Slowest relaxation of a stirred mixture of 4 species

N particles react by
2A ⇌ A + B, k = 2 forward, 1 back
2A ⇌ 2B, k = 4 forward, 1 back
A + D ⇌ B + D, k = 2 forward, 1 back
B + D ⇌ 2C, k = 1 forward, 2 back
at rates k·nn′/N, or k·n(n − 1)/N for like reactants. Bound the master equation's least nonzero decay rate Δ, over all compositions, as N → ∞.

All bounds are rounded outwards (lower ones down, upper ones up). The percentage width comes from the printed bounds.

Write dp/dt = −Hp/N. Detailed balance holds at A:B:C:D = 1:2:1:1, so H is similar to a sum of positive terms hᵢⱼ, one for each pair of particles. It conserves n(C) + 2n(D). Two particles: H = [[12,−1,−2], [−4,1,0], [−8,0,2]] on AA,AB,BB; H = [[2,−1,0], [−2,2,−4], [0,−1,4]] on AD,BD,CC; and H = 0 on any other pair. So a pair term has norm at most 13.685.

Upper bounds. The fractions obey a′ = −10a² + ab − 2ad + 2b² + bd, b′ = 10a² − ab + 2ad − 2b² − 2bd + 2c², c′ = 2bd − 4c², d′ = −bd + 2c². Near an equilibrium, linear observables are eigenfunctions up to an error of order 1/√N, so each nonzero eigenvalue x of the linearized dynamics is at least Δ. Among the species present, its matrix is minus the Jacobian. For absent species it is instead minus the rate matrix of one such particle in that background, which counts as lost when a reaction leaves two of them. A search for equilibria with low x gave these examples. By composition A:B:C:D,
0:0:0:1 has [[2,−1,0,0], [−2,2,0,0], [0,0,0,0], [0,0,0,0]], x²(x² − 4x + 2) = 0, so Δ ≤ 2 − √2 ≤ 0.585787.
1:2:0:0 has [[18,−9,0,0], [−18,9,0,0], [0,0,0,0], [0,0,0,2]]/3, x²(3x − 2)(x − 9) = 0, so Δ ≤ 2/3.
36:72:6:1 has [[650,−325,0,0], [−650,326,−24,72], [0,−2,48,−144], [0,1,−24,72]]/115, x²(2645x² − 25208x + 23530) = 0, so Δ ≤ 1.049.
1:2:1:1 has [[20,−10,0,0], [−20,11,−4,2], [0,−2,8,−4], [0,1,−4,2]]/5, x²(5x² − 41x + 64) = 0, so Δ ≤ (41 − √401)/10 ≤ 2.098.
1:2:2:4 has [[26,−13,0,0], [−26,17,−8,2], [0,−8,16,−4], [0,4,−8,2]]/9, x²(81x² − 549x + 806) = 0, so Δ ≤ (61 − √497)/18 ≤ 2.151.

Lower bounds. H² sums products of pair terms that coincide (≥ 0), share one particle (T) or are disjoint (R ≥ 0). If T + tR ≥ κH for n particles and some fixed t, averaging over the n-subsets of N particles gives T + tR(n − 3)/(N − 3) ≥ κH(N − 2)/(n − 2). For large N the left side is at most H², so Δ ≥ κ/(n − 2). For n = 3, κ is the least generalized eigenvalue away from the zero mode. On the classes of connected states on which H acts:
AAA,AAB,ABB,BBB: H = [[36,−2,−2,0], [−12,14,−2,−6], [−24,−4,4,0], [0,−8,0,6]], T = [[876,−66,−48,12], [−396,102,6,−36], [−576,12,42,0], [96,−48,0,24]], 4κ³ − 129κ² + 801κ − 1188 = 0, κ = 2.226
AAC,ABC,BBC: H = [[12,−1,−2], [−4,1,0], [−8,0,2]], T = [[0,0,0], [0,0,0], [0,0,0]], κ² = 0, κ = 0
AAD,ABD,ACC,BBD,BCC: H = [[16,−2,0,−2,0], [−8,5,−4,−2,0], [0,−1,4,0,0], [−8,−2,0,6,−4], [0,0,0,−2,4]], T = [[112,−21,4,−12,8], [−84,28,−12,−6,4], [4,−3,0,2,0], [−48,−6,8,24,−16], [16,2,0,−8,4]], 6κ⁴ − 66κ³ + 126κ² + 179κ − 28 = 0, κ = −1.029
ACD,BCD,CCC: H = [[2,−1,0], [−2,2,−12], [0,−1,12]], T = [[0,0,0], [0,8,−96], [0,−8,96]], κ(κ − 8) = 0, κ = 0
ADD,BDD,CCD: H = [[4,−2,0], [−4,4,−4], [0,−2,4]], T = [[12,−8,4], [−16,12,−8], [4,−4,4]], κ² − 4κ + 2 = 0, κ = 2 − √2
That proves nothing.
For n = 4, t = 1, κ is the least generalized eigenvalue away from the zero mode. On the worst classes of connected states on which H acts:
AAAC,AABC,ABBC,BBBC: H = [[36,−2,−2,0], [−12,14,−2,−6], [−24,−4,4,0], [0,−8,0,6]], T + R = [[876,−66,−48,12], [−396,102,6,−36], [−576,12,42,0], [96,−48,0,24]], 4κ³ − 129κ² + 801κ − 1188 = 0, κ = 2.226
AAAD,AABD,AACC,ABBD,ABCC,BBBD,BBCC: H = [[42,−3,0,−2,0,0,0], [−18,20,−4,−4,0,−6,0], [0,−1,16,0,−1,0,−2], [−24,−8,0,10,−4,−3,0], [0,0,−4,−2,5,0,0], [0,−8,0,−2,0,12,−4], [0,0,−8,0,0,−3,6]], T + R = [[1356,−140,8,−64,8,24,0], [−840,342,−120,−46,16,−96,32], [12,−30,96,6,−8,12,−16], [−768,−92,48,138,−36,−30,8], [48,16,−32,−18,12,6,0], [192,−128,64,−20,8,120,−48], [0,32,−64,4,0,−36,24]], κ = 0.7056
AACD,ABCD,ACCC,BBCD,BCCC: H = [[16,−2,0,−2,0], [−8,5,−12,−2,0], [0,−1,12,0,0], [−8,−2,0,6,−12], [0,0,0,−2,12]], T + R = [[112,−21,12,−12,24], [−84,36,−132,−6,12], [4,−11,96,2,0], [−48,−6,24,40,−144], [16,2,0,−24,108]], 6κ⁴ − 162κ³ + 1518κ² − 5533κ + 5564 = 0, κ = 1.585
AADD,ABDD,ACCD,BBDD,BCCD,CCCC: H = [[20,−3,0,−2,0,0], [−12,9,−4,−4,0,0], [0,−2,6,0,−1,0], [−8,−4,0,10,−4,0], [0,0,−2,−4,6,−24], [0,0,0,0,−1,24]], T + R = [[264,−58,8,−20,8,0], [−232,104,−36,−44,16,0], [16,−18,20,12,−8,0], [−80,−44,24,88,−40,96], [32,16,−16,−40,48,−576], [0,0,0,4,−24,480]], 101κ⁵ − 4831κ⁴ + 79162κ³ − 515888κ² + 1156320κ − 751104 = 0, κ = 1.118
ACDD,BCDD,CCCD: H = [[4,−2,0], [−4,4,−12], [0,−2,12]], T + R = [[12,−8,12], [−16,28,−120], [4,−20,108]], κ² − 12κ + 26 = 0, κ = 6 − √10
ADDD,BDDD,CCDD: H = [[6,−3,0], [−6,6,−4], [0,−3,4]], T + R = [[36,−24,8], [−48,36,−16], [12,−12,8]], κ² − 8κ + 8 = 0, κ = 4 − 2√2
So Δ ≥ 0.352.

Lower bounds on Δ as n grows. Knabe's version uses only the n-particle gap ε and the pair term's norm, and the other columns are κ/(n − 2):
n | largest matrix | gap ε of H ≥ | Knabe (ε − 13.685)/(n − 2) | t = 0 | t = 1 | t = 100 | seconds
3 | 5 | 1.315 | none | fails (≈ −1.0) | fails (≈ −1.0) | fails (≈ −1.0) | 0.02
4 | 7 | 3.766 | none | fails (≈ −0.30) | 0.352 | 0.446 | 0.04
5 | 9 | 5.527 | none | 0.327 | 0.505 | 0.543 | 0.06
7 | 15 | 6.788 | none | 0.532 | 0.5825 | 0.585786 | 0.1
10 | 26 | 8.598 | none | 0.5769 | 0.585786 | 0.585786 | 0.2
15 | 51 | 11.56 | none | 0.585786 | 0.585786 | 0.585786 | 0.4
25 | 126 | 17.44 | 0.163 | 0.585786 | 0.585786 | 0.585786 | 1

So 0.585786 ≤ Δ ≤ 0.585787, a width of under 0.001% of the upper bound. A worst state (uncertified) at n = 25, t = 100 has mean composition 1:2:2:95%, against 0:0:0:100% for the best equilibrium above.